Bounds along a uniform stretch of H₆⁴⁺ (regular hexagon)

Two electrons move in the continuum around fixed nuclei: H(1), H(2), H(3), H(4), H(5) and H(6) go round a regular hexagon of side R. In atomic units Ĥ = h₁ + h₂ + 1/r₁₂ + 10.9641…/R, with h = −∇²/2 − 1/r_H(1) − 1/r_H(2) − 1/r_H(3) − 1/r_H(4) − 1/r_H(5) − 1/r_H(6), and the last term of Ĥ is the Coulomb energy among the centres. A third electron is also added, with its own h and repulsions. The point group is D6h, with H(1) at (1.00, 0, 0)R and the others placed by symmetry. Enclose the lowest singlet, triplet, doublet and quartet at R = 1.25, 2 and 3, and the two-electron levels between those sizes.

Bounds are rounded outwards (lower ones down, upper ones up), with a²L rounded down and the tangents' coefficients up. Gaps come from the printed numbers.

Certified lower bounds on the lowest few levels of h are:

R | 1a₁g | 1e₁u | 1e₂g | 1b₁u | 1a₂u
1.25 | −3.851 | −3.098 | −2.148 | −1.346 | −2.300
2 | −2.6537 | −2.3469 | −1.8955 | −1.4984 | −1.7318
3 | −1.9090 | −1.7879 | −1.5880 | −1.4346 | −1.3114

The electrons' repulsion is positive, so filling those levels gives a lower bound, called bare. Bazley's bound restores part of the repulsion, by the Cauchy–Schwarz inequality 1/r₁₂ ≥ (Q r₁₂ Q)⁻¹ on a set Q of orbital pairs. Correlated Gaussians give the upper bound. If that lies below Bazley's bound ρ on the next level of the same symmetry (or a later one, if several are treated together), their residual, weighted by the inverse kinetic energy, gives a third lower bound (Temple and Lehmann). The lowest singlet has no node and so is totally symmetric, while for other spins the lower bounds are taken over every symmetry and Gaussians are tried in the likeliest. The leading configurations' weights are uncertified. These first tables omit the Coulomb energy among the centres, and give in brackets the gap to the upper bound as a share of the trial function's mean electron repulsion W.

R | lowest singlet found | W | bare | Bazley | ρ | best enclosure
1.25 | ¹A₁g (1a₁g)² 96% | 0.640 | −7.702 | −7.017 (3.4%) | −5.537 | [−6.9955222, −6.9954917] (0.0048%)
2 | ¹A₁g (1a₁g)² 92%, (1e₁u)² 6% | 0.393 | −5.3074 | −4.8659 (2.0%) | −4.21 | [−4.85800352, −4.85799445] (0.0023%)
3 | ¹A₁g (1a₁g)² 83%, (1e₁u)² 15% | 0.239 | −3.8180 | −3.5384 (1.5%) | −3.22 | [−3.5349280, −3.5348987] (0.012%)

R | lowest triplet found | W | bare | Bazley | ρ | best enclosure
1.25 | ³E₁u 1a₁g 1e₁u 99% | 0.484 | −6.949 | −6.454 (1.6%) | −5.001 | [−6.446444, −6.446317] (0.026%)
2 | ³E₁u 1a₁g 1e₁u 98% | 0.322 | −5.0006 | −4.6690 (0.97%) | −3.877 | [−4.6658852, −4.6658606] (0.0076%)
3 | ³E₁u 1a₁g 1e₁u 97% | 0.213 | −3.6969 | −3.4749 (1.2%) | −3.111 | [−3.4723594, −3.4722959] (0.030%)

R | lowest doublet found | W | bare | Bazley | ρ | best enclosure
1.25 | ²E₁u | 1.685 | −10.800 | −9.013 (2.7%) | −7.887 | [−8.9793, −8.9674] (0.71%)
2 | ²E₁u | 1.106 | −7.6543 | −6.456 (2.1%) | −5.926 | [−6.456, −6.4328] (2.1%)
3 | ²E₁u | 0.719 | −5.6059 | −4.806 (1.9%) | −4.575 | [−4.806, −4.7925] (1.9%)

R | lowest quartet found | W | bare | Bazley | ρ | best enclosure
1.25 | ⁴A₂g | 1.446 | −10.047 | −8.549 (1.3%) | −7.324 | [−8.53166, −8.53022] (0.10%)
2 | ⁴A₂g | 0.988 | −7.3475 | −6.324 (1.0%) | −5.589 | [−6.31643, −6.31377] (0.27%)
3 | ⁴A₂g | 0.676 | −5.4848 | −4.783 (1.1%) | −4.327 | [−4.78128, −4.77558] (0.84%)

R | triplet − singlet with Bazley's bounds | with the best
1.25 | [0.5414917, 0.570683] | [0.5490477, 0.5492052]
2 | [0.18899445, 0.2000394] | [0.19210925, 0.19214292]
3 | [0.0599987, 0.0661041] | [0.0625393, 0.0626321]

Scaling lengths by R turns R²Ĥ into a kinetic energy plus R times a fixed potential, so for the total energy R²E is concave. At each size a, adding the centres' unrounded energy gives totals L ≤ E ≤ U. Chords of a²L bound R²E from below, and the trial function, of kinetic energy T, gives the tangent a²T + a(U − T)R from above. U is raised by 0.0001, which covers the rounding of T for R ≥ a/2.

a | singlet [L, U] | T | a²L | tangent | halfway to the next size
1.25 | [1.7757, 1.7759] | 1.6854 | 2.7745 | 2.6335 + 0.1132R | E(1.625) ∈ [0.997, 1.063]
2 | [0.6240, 0.6242] | 1.0362 | 2.4960 | 4.1448 − 0.8240R | E(2.5) ∈ [0.285, 0.334]
3 | [0.1197, 0.1200] | 0.7977 | 1.0773 | 7.1793 − 2.0331R | —

a | triplet [L, U] | T | a²L | tangent | halfway to the next size
1.25 | [2.3248, 2.3251] | 2.2387 | 3.6325 | 3.4980 + 0.1080R | E(1.625) ∈ [1.305, 1.381]
2 | [0.8161, 0.8163] | 1.3223 | 3.2644 | 5.2892 − 1.0120R | E(2.5) ∈ [0.392, 0.442]
3 | [0.1823, 0.1826] | 0.9275 | 1.6407 | 8.3475 − 2.2347R | —